Exactly solvable pieces for the spin-1/2 Heisenberg model on the square lattice with third-neighbour bonds, J = (1, 1/3)

Spins 1/2 sit on the infinite square lattice with third-neighbour bonds. Its 2D cell has one site (A), and A(1,0) is A shifted by (1,0) cells. Each cell's four bonds form two symmetry classes:
class 1, J₁ = 1: A–A(1,0), A–A(0,1) (first neighbours, making a connected net)
class 2, J₂ = 1/3: A–A(2,0), A–A(0,2) (third neighbours, making separate nets)
H = Σ J Sᵢ·Sⱼ counts each bond once, with ħ = 1. Bound the ground-state energy per site, e.

Decimal bounds are rounded outwards (lower ones down, upper ones up). Gaps and percentages come from the printed numbers.

Let cₖ be the mean of ⟨S·S⟩ over class k. The classes have 2 and 2 bonds per site, so e = 2c₁ + (2/3)c₂. An operator inequality on a small piece, averaged over its symmetry copies, constrains c₁ and c₂ in any state. Minimizing e under such constraints gives a lower bound. A piece's sites are numbered as listed, and a sum of spins shares its letter with its quantum number.

Single bonds allow −3/4 ≤ c₁, c₂ ≤ 1/4, so e ≥ −2, with the optimum c = (−3/4, −3/4).

Stars.
(a) On the four-arm star {A, A(1,0), A(−1,0), A(0,1), A(0,−1)}, K = S₂+S₃+S₄+S₅ and T = S₁+K give S₁·K = (1/2)T(T+1) − (1/2)K(K+1) − 3/8, with minimum −3/2 at (K, T) = (2, 3/2) (next −1 at (1, 1/2), then 0 at (0, 1/2)). Its four bonds of class 1 give 4c₁ ≥ −3/2, which the last optimum's −3 violates.
(b) On the eight-arm star {A, A(1,0), A(−1,0), A(0,1), A(0,−1), A(2,0), A(−2,0), A(0,2), A(0,−2)}, K = S₂+…+S₉ and T = S₁+K give S₁·K = (1/2)T(T+1) − (1/2)K(K+1) − 3/8, with minimum −5/2 at (K, T) = (4, 7/2) (next −2 at (3, 5/2), then −3/2 at (2, 3/2)). Its bonds 1–2, 1–3, 1–4, 1–5 (class 1) and 1–6, 1–7, 1–8, 1–9 (class 2) give 4c₁ + 4c₂ ≥ −5/2, which the last optimum's −6 violates.
By (a) and (b), e = (1/3)(4c₁) + (1/6)(4c₁ + 4c₂) ≥ −1/2 − 5/12 = −11/12, now at c = (−3/8, −1/4).

Simplices.
(c) On the triangle {A, A(1,0), A(−1,0)}, T = S₁+S₂+S₃ gives S₁·S₂ + S₁·S₃ + S₂·S₃ = (1/2)T(T+1) − 9/8, with minimum −3/4 at T = 1/2 (next 3/4 at 3/2). Its bonds 1–2, 1–3 (class 1) and 2–3 (class 2) give 2c₁ + c₂ ≥ −3/4, which the last optimum's −1 violates.
By (a) and (c), e = (1/6)(4c₁) + (2/3)(2c₁ + c₂) ≥ −1/4 − 1/2 = −3/4, now at c = (−3/8, 0).

Complete multipartite pieces gain nothing, as c = (−3/8, 0) still satisfies all 3 inequalities kept for these pieces, which aren't listed here.

Pieces with weighted inner bonds.
(d) On the bow tie {A, A(1,0), A(−1,0), A(0,1), A(0,−1)}, K = S₂+S₃, L = S₄+S₅, M = K+L and T = S₁+M give 2S₁·M + S₄·S₅ + S₂·S₃ = T(T+1) − M(M+1) + (1/2)L(L+1) + (1/2)K(K+1) − 9/4, with minimum −5/2 at (K, L, M, T) = (0, 1, 1, 1/2) and (1, 1, 2, 3/2) (next −3/2 at (0, 0, 0, 1/2) and (1, 1, 1, 1/2)), up to swapping like groups of sites. Its bonds 1–2, 1–3, 1–4, 1–5 (class 1) and 2–3, 4–5 (class 2), counted with their weights, give 8c₁ + 2c₂ ≥ −5/2, which the last optimum's −3 violates.
(e) On the four-triangle windmill {A, A(1,0), A(2,0), A(−1,0), A(−2,0), A(0,1), A(0,2), A(0,−1), A(0,−2)}, K = S₂+S₃, L = S₄+S₅, M = S₆+S₇, N = S₈+S₉, P = K+L+M+N and T = S₁+P give 2S₁·P + S₈·S₉ + S₆·S₇ + S₄·S₅ + S₂·S₃ = T(T+1) − P(P+1) + (1/2)N(N+1) + (1/2)M(M+1) + (1/2)L(L+1) + (1/2)K(K+1) − 15/4, with minimum −4 at (K, L, M, N, P, T) = (0, 0, 0, 1, 1, 1/2), (0, 0, 1, 1, 2, 3/2), (0, 1, 1, 1, 3, 5/2) and (1, 1, 1, 1, 4, 7/2) (next −3), up to swapping like groups of sites. Its eight class-1 and four class-2 bonds, counted with their weights, give 12c₁ + 8c₂ ≥ −4, which the last optimum's −9/2 violates.
By (d) and (e), e = (1/5)(8c₁ + 2c₂) + (1/30)(12c₁ + 8c₂) ≥ −1/2 − 2/15 = −19/30, now at c = (−3/10, −1/20).

Trial states give upper bounds.
Point the spins in a plane, and turn them by 225° and 225° per cell along the two axes. Then c₁ = (1/4)cos 135° and c₂ = (1/4)cos 90°, so e ≤ −0.3535.
Put A up, reversing with each step along the first or second axis. Then 2 of 2 and 0 of 2 bonds are antiparallel, so c = (−1/4, 1/4) and e ≤ −1/3 < −0.3333.
On each antiparallel bond, with i up and j down, now apply exp(−2iθ SˣᵢSʸⱼ), and write s = sin θ, u = cos θ. These gates commute, and a partner of spin S shortens a site's mean spin by u^(2S). Summing 2S over a site's partners gives m = 4. With g = uᵐ⁻¹, a gated bond's ⟨S·S⟩ is multiplied by gᵢgⱼ + s(gᵢ + gⱼ), and any other's by u^(2S) for each partner that its ends don't share:
  c₁ = −(1/4)u⁶ − (1/2)su³
  c₂ = (1/4)u⁶
At s = 0.33, c ≈ (−0.3157, 0.1769) and e ≤ −0.5134.
Or isolate the square {A, A(1,1), A(1,0), A(0,1)}, repeated by (2,0) and (0,2). Rotation-averaged ground states make all other bonds vanish. On {A, A(1,1), A(1,0), A(0,1)}, K = S₁+S₂, L = S₃+S₄ and T = K+L give K·L = (1/2)T(T+1) − (1/2)L(L+1) − (1/2)K(K+1), with minimum −2 at (K, L, T) = (1, 1, 0). So e ≤ (−2)/4 = −1/2 = −0.5.

Each row keeps the pieces above it, except in the last column. Gaps run from the exact fractions above to the −0.5134 of the gated state, relative to its magnitude.
pieces added | inequalities kept for these pieces (the strongest for each left side) | e ≥ | gap | e ≥ from these and single bonds
single bonds | 4 | −2.0000 | 290% | −2.0000
stars | 7 | −0.9167 | 79% | −0.9167
simplices | 1 | −0.7500 | 46% | −0.8334
complete multipartite pieces | 3 | −0.7500 | 46% | −1.3334
pieces with weighted inner bonds | 25 | −0.6334 | 23% | −0.6334
The last column also rests on:
  2c₁ + 2c₂ ≥ −2, from equal weights on the square {A, A(1,0), A(−1,0), A(2,0)} (opposite corners first)
  4c₁ ≥ −2, from equal weights on the square {A, A(1,1), A(1,0), A(0,1)} (opposite corners first)
  for simplices, e = (1/3)(−c₂) + (2c₁ + c₂) ≥ −1/12 − 3/4 = −5/6
  for complete multipartite pieces, e = (1/3)(2c₁ + 2c₂) + (1/3)(4c₁) ≥ −2/3 − 2/3 = −4/3
Of the inequalities kept in all rows together, 29 aren't printed above, as no bound in the table needs them.

So −0.6334 ≤ e ≤ −0.5134. The gated state leaves slack 0.3282 in (d) and 1.6268 in (e). Multiplied by 1/5 and 1/30, that is 55% and 45% of the gap of 0.1200. With e ≤ −0.5134, single bonds and the lettered inequalities force −0.375 ≤ c₁ ≤ −0.180; c₂ ≥ −0.230.

Varying J₂ alone also uses:
  4c₂ ≥ −3/2, from equal weights on the four-arm star {A, A(2,0), A(−2,0), A(0,2), A(0,−2)}
The bound is then a broken line:
J₂ | optimal c | e ≥
0 to 1/4 | (−3/8, 1/4) | −3/4 + (1/2)J₂
1/4 to 2/3 | (−3/10, −1/20) | −3/5 − (1/10)J₂
2/3 to 2 | (−1/12, −3/8) | −1/6 − (3/4)J₂